Certified bond orders and spin correlations of m-divinylbenzene in the Hubbard model

The molecule is C₁₀H₁₀, with the SMILES C=Cc1cccc(C=C)c1. Its 10 carbons, numbered in that order, have one π orbital each, and the 10 bonds are 1–2–…–9, 3–10 and 7–10. The Hamiltonian is H = −Σ tᵢⱼhᵢⱼ + U Σ nᵢ↑nᵢ↓, where hᵢⱼ = Σσ (c†ᵢσ cⱼσ + h.c.) hops along a bond. The hopping tᵢⱼ is 1.1 on 1–2 and 8–9, 0.9 on 2–3 and 7–8, and 1 on the other bonds, with U = 1.5.

Consider the lowest state of this finite lattice model with 10 π electrons and total spin S = Sᶻ = 0, or the equal mixture if there are several. We bound its expectation values of 11 local operators X, such as h₁₂, n₁↑n₁↓ and S₁·S₂. A bond's order is ⟨hᵢⱼ⟩/2.

Bounds are rounded outwards (lower ones down, upper ones up). Ratios and percentages come from the printed numbers.

The Hückel levels are ±2.190, ±1.595, ±1.259, ±0.798 and ±0.690, so 10 free electrons close a shell below a gap of 1.380. Atom by atom, the frontier orbitals are (0.40, 0.25, −0.30, −0.43, 0, 0.43, 0.30, −0.25, −0.40, 0) at −0.690 and (0.40, −0.25, −0.30, 0.43, 0, −0.43, 0.30, 0.25, −0.40, 0) at 0.690. A Lanczos vector of spin 0 over 63,504 determinants shows that the lowest singlet has ⟨H⟩ ≤ −9.7473, against −9.3140 for the best determinant found, a correlation energy of 0.4333. So that singlet's ⟨X⟩ lies between the least and greatest values over all moments that obey its ceiling on ⟨H⟩, make ⟨A†B⟩ a positive semidefinite matrix, and have ⟨A†Z⟩ = 0 for Z = Σnᵢ − 10 and the total Sᶻ and S⁺. They are also invariant under spin rotations, particle–hole conjugation and the symmetry (1↔9, 2↔8, 3↔7, 4↔6). A and B run over 1, cᵢσ, nᵢ, nᵢ↑nᵢ↓, cᵢ↑cᵢ↓ and the spins Sᵢ and the families below, together with adjoints, spin-rotated images and i ↔ j.

level | added | moments | ⟨H⟩ ≥ | room under the ceiling | room/correlation energy | seconds for all X
1 | nᵢ↓cᵢ↑ on the 10 atoms | 152 | −9.9324 | 0.1851 | 43% | 1.3
2 | Sᶻᵢcⱼ↑ + S⁻ᵢcⱼ↓ on the 10 bonds; Sᶻᵢcₖ↑ + S⁻ᵢcₖ↓ on the 12 pairs i, k two bonds apart | 525 | −9.7913 | 0.0440 | 10% | 5.2
3 | c†c and cc on all 45 pairs (the D, Q and G conditions); c†ⱼ↓cᵢ↑cᵢ↓ on the 10 bonds; nᵢcⱼ↑ on the 10 bonds | 1641 | −9.7614 | 0.0141 | 3.3% | 99
4 | stationarity conditions, ⟨[H, A†B]⟩ = 0, true of any eigenstate, for A and B of the form cᵢ↑ or nᵢ↓cᵢ↑ | 1641 | −9.7594 | 0.0121 | 2.8% | 91

Each end of each interval on ⟨X⟩ has its own verified certificate.

X | free electrons | level 1 | level 2 | level 3 | level 4 | symmetry-averaged trial state
h₁₂ | 1.865 | [1.44, 1.93] | [1.65, 1.87] | [1.7153, 1.8339] | [1.7685, 1.7902] | 1.7837
h₂₃ | 0.713 | [0.36, 1.09] | [0.51, 0.87] | [0.5853, 0.7847] | [0.6625, 0.6984] | 0.6789
h₃₄ | 1.236 | [0.83, 1.45] | [1.06, 1.34] | [1.130, 1.281] | [1.186, 1.228] | 1.211
h₃,₁₀ | 1.263 | [0.92, 1.37] | [1.118, 1.310] | [1.1724, 1.2779] | [1.2146, 1.2447] | 1.2338
h₄₅ | 1.340 | [1.03, 1.40] | [1.201, 1.360] | [1.2462, 1.3363] | [1.2821, 1.3097] | 1.2996
h₁₂ − h₂₃ | 1.152 | [0.42, 1.52] | [0.81, 1.34] | [0.9479, 1.2339] | [1.0713, 1.1270] | 1.1048
n₁↑n₁↓ | 0.250 | [0.090, 0.242] | [0.137, 0.207] | [0.1534, 0.1926] | [0.1709, 0.1757] | 0.1737
n₃↑n₃↓ | 0.250 | [0.122, 0.263] | [0.171, 0.231] | [0.1864, 0.2208] | [0.2003, 0.2113] | 0.2069
S₁·S₂ | −0.326 | [−0.60, 0.60] | [−0.487, −0.375] | [−0.4645, −0.4019] | [−0.4378, −0.4294] | −0.4345
S₂·S₃ | −0.048 | [−0.55, 0.55] | [−0.123, −0.012] | [−0.0935, −0.0337] | [−0.0736, −0.0444] | −0.0582
S₄·S₆ | 0.000 | [−0.60, 0.60] | [−0.049, 0.074] | [−0.004, 0.055] | [0.002, 0.049] | 0.027

Level 1 proves that bond 1–2 has a higher order than 2–3 and that the interaction lowers ⟨n₁↑n₁↓⟩. Level 2 proves that the interaction lowers ⟨S₁·S₂⟩ and that the interaction lowers ⟨n₃↑n₃↓⟩. Level 4 proves that the spins on atoms 4 and 6 are ferromagnetically correlated. Subtracting level 4's intervals of h₁₂ and h₂₃ would give [1.0701, 1.1277], 1.03 times as wide as bounding the difference itself. Stationarity narrows the intervals by 20% for S₄·S₆ up to 88% for n₁↑n₁↓.

A worse trial state raises the ceiling. At level 3 the interval for h₂₃ then grows like this:

ceiling raised by | room | interval | width/√room
0 | 0.0141 | [0.5853, 0.7847] | 1.7
0.01 | 0.0241 | [0.5541, 0.8149] | 1.7
0.04 | 0.0541 | [0.4878, 0.8785] | 1.7
0.2 | 0.2141 | [0.2887, 1.0628] | 1.7

From the first row to the third, the width goes as the room to the power 0.50, near the ½ expected if the least energy at fixed ⟨X⟩ is quadratic in ⟨X⟩.